A particle in a floor plan of 16 rectangles

· · A B · C ·
· · D · · E F
G H I J K L M
N O · · · · ·
· P · · · · ·

The columns are 4, 4, 4, 3, 1, 1 and 4 wide, and the rows, from the top, 1, 2, 3, 3 and 1 high. Bound the lowest eigenvalue λ of the continuum −∇² in the lettered region, with ψ = 0 on its walls. How is the kinetic energy shared between the directions?

Bounds, including the ranges in percent, are rounded outwards (lower ones down, upper ones up). Gaps and those ranges come from the printed bounds.

Enlarging the region lowers λ, so the enclosing 21×10 box gives λ ≥ π²(1/441 + 1/100) ≥ 0.1210. Rounding it into a disc of the same area 117 also lowers it (Faber–Krahn), so λ ≥ 2.4048²π/117 ≥ 0.1552. Along a wall-to-wall chord of length ℓ, the kinetic energy is at least π²/ℓ² per unit probability. Summed over the axis-parallel chords through a point, 1/ℓ² is 1/441 + 1/49 = 10/441 in H; 1/441 + 1/36 = 53/1764 in G, I and L; 1/64 + 1/49 = 113/3136 in O; 1/441 + 1/25 = 466/11025 in M; 1/64 + 1/36 = 25/576 in N; 1/49 + 1/36 = 85/1764 in A; and no less in B, C, D, E, F, J, K and P. So λ ≥ 10π²/441 ≥ 0.2238.

The inscribed 8×6 rectangle GHNO gives λ ≤ 25π²/576 ≤ 0.4284. A better trial state mixes the normalized ground states of three rectangles, each extended by zero: u₁ on GHNO (8×6, level 0.4284), u₂ on HOP (4×7, level 0.8183) and u₃ on GHIJKLM (21×3, level 1.120). Where they overlap, (∫uᵢuⱼ, ∫∇uᵢ·∇uⱼ) is (0.578, 0.206) for u₁u₂; (0.256, 0.0762) for u₁u₃; (0.214, 0.0480) for u₂u₃. These are rounded to the safe side, and ψ = 20u₁ + 2u₂ + u₃ has ∫ψ² ≥ 462.336 and ∫|∇ψ|² ≤ 195.4732, so λ ≤ 0.4228.

Hersch's method gives each shared edge its own number p, and adds p∫ψ² over that edge to the energy on one side and −p∫ψ² on the other, which changes nothing in total. Each rectangle then separates into intervals with these Robin coefficients at their ends (∞ at walls), and λ is at least the lowest rectangle's level. The table gives each interval's two coefficients and its ground state, with rounded constants and coordinates measured within the rectangle, and adds up the exact levels, each rounded down.

rectangle | x ends: ground state | y ends: ground state | level ≥
A | (∞, 3.08): sin(0.727x) | (−1.05, ∞): sinh(0.389(1−y)) | 0.529 − 0.152 = 0.377
B | (−3.08, ∞): sinh(3.08(3−x)) | (∞, ∞): sin(πy) | −9.487 + 9.869 = 0.382
C | (∞, ∞): sin(πx) | (−3.09, ∞): sinh(3.08(1−y)) | 9.869 − 9.468 = 0.401
D | (∞, ∞): sin(πx/4) | (−0.54, 1.05): sinh(0.486(2−y) + 0.50) | 0.616 − 0.237 = 0.379
E | (∞, −0.04): sin(1.54x) | (−1.42, 3.09): sinh(1.42(2−y) + 0.50) | 2.386 − 2.007 = 0.379
F | (0.04, ∞): sin(0.417(4−x)) | (−0.36, ∞): sin(0.446(2−y)) | 0.173 + 0.198 = 0.371
G | (∞, −0.03): sin(0.373x) | (−0.06, ∞): sin(0.482(3−y)) | 0.138 + 0.232 = 0.370
H | (0.03, 0.42): sin(0.275(4−x) + 0.58) | (0.03, ∞): sin(0.542(3−y)) | 0.075 + 0.293 = 0.368
I | (−0.42, 0.85): sinh(0.409(4−x) + 0.52) | (∞, 0.54): sin(0.735y) | −0.168 + 0.539 = 0.371
J | (−0.85, 0.78): cosh(0.850(3−x) + 1.6) | (∞, ∞): sin(πy/3) | −0.724 + 1.096 = 0.372
K | (−0.78, 0.53): cosh(0.849(1−x) + 0.73) | (∞, ∞): sin(πy/3) | −0.721 + 1.096 = 0.375
L | (−0.53, 0.37): cosh(0.613(1−x) + 0.70) | (∞, 1.42): sin(0.865y) | −0.376 + 0.747 = 0.371
M | (−0.37, ∞): sinh(0.315(4−x)) | (∞, 0.36): sin(0.685y) | −0.100 + 0.469 = 0.369
N | (∞, −0.16): sin(0.251x) | (∞, 0.06): sin(0.559y) | 0.062 + 0.312 = 0.374
O | (0.16, ∞): sin(0.474(4−x)) | (1.08, −0.03): sin(0.384y + 0.34) | 0.224 + 0.147 = 0.371
P | (∞, ∞): sin(πx/4) | (∞, −1.08): sinh(0.494y) | 0.616 − 0.244 = 0.372

Hence λ ≥ 0.368, set by H. Subdividing tightens this. Each row below uses the optimal p on its grid for the lower bound, and Rayleigh–Ritz with piecewise biquadratic functions for the upper one. Graded parts grow as 1:3:5:… from both ends.

parts per side | numbers p | functions | lower | upper | gap/upper | time
1 | 17 | 35 | 0.372 | 0.400 | 7.0% | 6 ms
2 equal | 98 | 197 | 0.381 | 0.395 | 3.5% | 20 ms
4 equal | 452 | 905 | 0.3867 | 0.3930 | 1.6% | 40 ms
8 equal | 1928 | 3857 | 0.3896 | 0.3925 | 0.74% | 0.2 s
8 graded | 1928 | 3857 | 0.3909 | 0.3923 | 0.36% | 0.2 s
16 graded | 7952 | 15905 | 0.39178 | 0.39216 | 0.097% | 0.9 s

The certificate's 0.368 closes 86% of the gap between the chords' 0.2238 and the upper bound 0.39216.

Let T be the ground state's kinetic energy along the x axis. Multiplying that term by t is the same as dividing lengths along the axis by √t, and the new level is at most 0.39216 + (t − 1)T.

t | lower | upper | hence
0.25 | 0.131 | 0.273 | T ≤ 0.349
0.64 | 0.33769 | 0.33821 | T ≤ 0.152
0.81 | 0.36353 | 0.36410 | T ≤ 0.151
1.21 | 0.42168 | 0.42239 | T ≥ 0.140
1.44 | 0.45386 | 0.45465 | T ≥ 0.140
4 | 0.7629 | 0.7651 | T ≥ 0.123

With 0.39178 ≤ λ ≤ 0.39216, T is 35% to 39% of λ along x (the best trial state has 37.2%).